Casimir bounds for V₄ as a centred triangle

Site 1 is V³⁺ (s = 1); sites 2, 3, 4 are V⁴⁺ (s = 1/2). H = Σ J Sᵢ·Sⱼ over 6 bonds (model values, cm⁻¹):
J = 100 on 2–3, 2–4, 3–4
J = 40 on 1–2, 1–3, 1–4
Bound E₀, the lowest of its 24 energies, by splitting H into solvable pieces.

Bounds are rounded outwards (lower ones down, upper ones up). Gaps come from the printed bounds.

If H is a sum of pieces, E₀ is at least the sum of their lowest eigenvalues. S(A) sums the spins on the sites A, so S(A)² = Σ s(s+1) + 2Σ Sᵢ·Sⱼ. Two such spins of sizes a and b, coupled to c (written a ⊗ b → c), have S(A)·S(B) = [c(c+1) − a(a+1) − b(b+1)]/2. Images are under the 6 symmetries generated by (3 4) and (2 3).

Minimizing each bond, E₀ ≥ −3×40×(1/2)×(1 + 1) − 3×100×(1/2)×(1/2 + 1) = −345. That would need S₂·S(1,3,4) = −1 − 2×0.75 = −2.5, below its minimum −1.5.

A star is a site with some of its neighbours. A linear program shares the couplings among stars:
  40 S₂·S(1,3,4) ≥ −40×(1/2)×(2 + 1) = −60; likewise S₃·S(1,2,4) and S₄·S(1,2,3)
  10 S₂·S(3,4) ≥ −10×(1/2)×(1 + 1) = −10; likewise S₃·S(2,4) and S₄·S(2,3)
Pairs in several pieces get their full J: 2×40 + 2×10 = 100 on 2–3 (and pairs equivalent by symmetry). So E₀ ≥ −3×60 − 3×10 = −210. No weights do better: ⟨Sᵢ·Sⱼ⟩ = −0.5 on 1–2, 1–3, 1–4, 2–3, 2–4, 3–4 obeys all such inequalities at this energy. But it makes S(1,2,3,4)² = 4.25 + 2×(−6×0.5) = −1.75, below its minimum 0.75.

Adding triangles and tetrahedra:
  20 S(1,2,3,4)² ≥ 20×(1/2)×(3/2) = 15
  30 S(2,3,4)² ≥ 30×(1/2)×(3/2) = 22.5
Pairs in several pieces get their full J: 60 + 40 = 100 on 2–3. Subtract the squares' s(s+1) terms, 20×2 + 150×0.75 = 152.5. So E₀ ≥ 15 + 22.5 − 152.5 = −115.

Any state's mean energy bounds E₀ from above. A collinear state with 2, 3 down frustrates 1–4, 2–3 and gives −2×25 − 2×20 + 20 + 25 = −45. In a coupled state Sᵢ acts as gᵢS(A) (projection theorem), with g = 1 at first. Joining A to B adds the energy K times the product S(A)·S(B), where K = Σ J gᵢgⱼ over the bonds between them:
  S₂ with S₃, 1/2 ⊗ 1/2 → 0: product (0 − 0.75 − 0.75)/2 = −0.75, K = 100, energy −75.
  S₁ with S₄, 1 ⊗ 1/2 → 1/2: product (0.75 − 2 − 0.75)/2 = −1, K = 40, energy −40.
So E₀ ≤ −75 − 40 = −115, with S = 1/2 carried by S(1,4).

method | certified E₀ | relative gap to −115.00
6 bonds | ≥ −345.00 | 200%
+ 16 stars | ≥ −210.00 | 83%
+ 5 triangles and tetrahedra | ≥ −115.00 | 0
SDP, ⟨O†O⟩ ≥ 0 for O linear in the spins (2 moments, <0.1 s) | ≥ −128.51 | 12%
SDP, O quadratic (4 moments, <0.1 s) | ≥ −115.0001 | <0.001%
collinear | ≤ −45.00 | 61%
coupled | ≤ −115.00 | 0

The bounds meet: E₀ = −115 cm⁻¹ exactly, and the coupled state minimizes every piece of the last split at once.